Eight particles with a logarithmic potential in two dimensions: the lowest level of each permutation symmetry

Eight particles of equal mass move in the two-dimensional continuum at zero total momentum, with H = Σpᵢ²/2m + Σv(rᵢⱼ) over 28 pairs and v(r) = ln r. Units are ħ = m = 1. Functions of their positions are sorted by Young diagrams, from the symmetric [8] to the antisymmetric [1,1,1,1,1,1,1,1]. Bound the bottom E of the spectrum for each diagram with at most four rows. Which orderings follow?

Bounds and ranges are rounded outwards (lower ends down, upper ends up). Gaps come from the printed numbers.

Pairs. At zero total momentum H is the sum over pairs of ap² + v with a = 2/8 (Hall–Post), so an even pair is above that operator's lowest even level, and an odd pair above its lowest odd one. These are at least −0.1667 and 0.6930. On average, even pairs outnumber odd ones by the diagram's content, Σ(column − row).
Stars. H is also half the sum, over each choice of a central particle, of the others moving independently around it in ap² + v with a = 1/7 (Lévy-Leblond). They must fill its levels as if each column of the diagram were one kind of fermion. Let Fₙ be the sum of the lowest n states; labels such as 1p count the levels within a partial wave. A column of length n then contributes [(8 − n)Fₙ + nFₙ₋₁]/2. The lowest states are at or above −0.4465 (1s), 0.4132 (1p ×2) and 0.6882 (2s).
diagram | content | even, odd pairs | pairs: E ≥
[8] | 28 | 28, 0 | −4.67
[7,1] | 20 | 24, 4 | −1.23
[6,2] | 14 | 21, 7 | 1.35
[6,1,1] | 12 | 20, 8 | 2.21
[5,3] | 10 | 19, 9 | 3.06
[5,2,1] | 7 | 17.5, 10.5 | 4.35
[5,1,1,1] | 4 | 16, 12 | 5.64
[4,4] | 8 | 18, 10 | 3.92
[4,3,1] | 4 | 16, 12 | 5.64
[4,2,2] | 2 | 15, 13 | 6.50
[4,2,1,1] | 0 | 14, 14 | 7.36
[3,3,2] | 0 | 14, 14 | 7.36
[3,3,1,1] | −2 | 13, 15 | 8.22
[3,2,2,1] | −4 | 12, 16 | 9.08
[2,2,2,2] | −8 | 10, 18 | 10.80
Stars beat pairs for none of these; for [2,2,2,2] they give 4 F₄ + 4 F₃ ≥ 5.79.

Upper bounds come from one determinant for each column, a product that has exactly that symmetry because the columns fill nested sets of oscillator orbitals, the lowest being exp(−r²/2s), filled in the order x, y, xx, xy, …. With Q quanta, their internal kinetic energy is (Q + 7)/2s, and their potential energy is a sum of Talmi integrals Iₖ, the means of v in the densities r²ᵏ exp(−r²/2s). As v is concave in r², any tangent α + λr² lies above it, and that solvable problem bounds E from the same side (envelope theory). The gap to the best lower bound is relative to the trial state's kinetic energy.
diagram | Q | ⟨V⟩ | s | E ≤ | envelope: E ≤ | gap
[8] | 0 | 28I₀ | 0.25 | −3.78 | 4.30 | 6.4%
[7,1] | 1 | 24I₀ + 4I₁ | 0.286 | 0.09 | 8.04 | 9.4%
[6,2] | 2 | (83/4)I₀ + (13/2)I₁ + (3/4)I₂ | 0.321 | 3.55 | 11.34 | 16%
[6,1,1] | 2 | 20I₀ + 8I₁ | 0.321 | 3.74 | 11.34 | 11%
[5,3] | 3 | (73/4)I₀ + (15/2)I₁ + (9/4)I₂ | 0.357 | 6.65 | 14.29 | 26%
[5,2,1] | 3 | 17I₀ + 10I₁ + I₂ | 0.357 | 6.96 | 14.29 | 19%
[5,1,1,1] | 4 | (31/2)I₀ + (45/4)I₁ − I₂ + (9/4)I₃ | 0.393 | 9.49 | 16.96 | 28%
[4,4] | 4 | (33/2)I₀ + 7I₁ + (9/2)I₂ | 0.393 | 9.42 | 16.96 | 39%
[4,3,1] | 4 | (59/4)I₀ + (21/2)I₁ + (11/4)I₂ | 0.393 | 9.86 | 16.96 | 30%
[4,2,2] | 4 | 14I₀ + 12I₁ + 2I₂ | 0.393 | 10.05 | 16.96 | 25%
[4,2,1,1] | 5 | (209/16)I₀ + (209/16)I₁ − (21/16)I₂ + (51/16)I₃ | 0.429 | 12.23 | 19.39 | 35%
[3,3,2] | 5 | 12I₀ + 12I₁ + 4I₂ | 0.429 | 12.77 | 19.39 | 39%
[3,3,1,1] | 6 | (91/8)I₀ + (107/8)I₁ − (7/8)I₂ + (33/8)I₃ | 0.464 | 14.70 | 21.63 | 46%
[3,2,2,1] | 6 | (83/8)I₀ + (117/8)I₁ − (3/8)I₂ + (27/8)I₃ | 0.464 | 15.01 | 21.63 | 42%
[2,2,2,2] | 8 | (489/64)I₀ + (255/16)I₁ − (37/32)I₂ + (63/16)I₃ + (105/64)I₄ | 0.536 | 19.31 | 25.64 | 61%

What follows. The bounds order 61 of the 105 pairs of diagrams, through chains of these steps: [8] is below [7,1]; [7,1] is below [6,2], [6,1,1] and [5,3]; [6,2] and [6,1,1] are below [5,2,1], [5,1,1,1], [4,4], [4,3,1] and [4,2,2]; [5,3] and [5,2,1] are below [4,2,1,1], [3,3,2], [3,3,1,1], [3,2,2,1] and [2,2,2,2]; [5,1,1,1], [4,4], [4,3,1] and [4,2,2] are below [2,2,2,2]. Among them is [6,1,1] < [4,4], where neither diagram comes from the other by moving boxes downwards. The step from [8] to [7,1] costs between 2.5 and 4.8.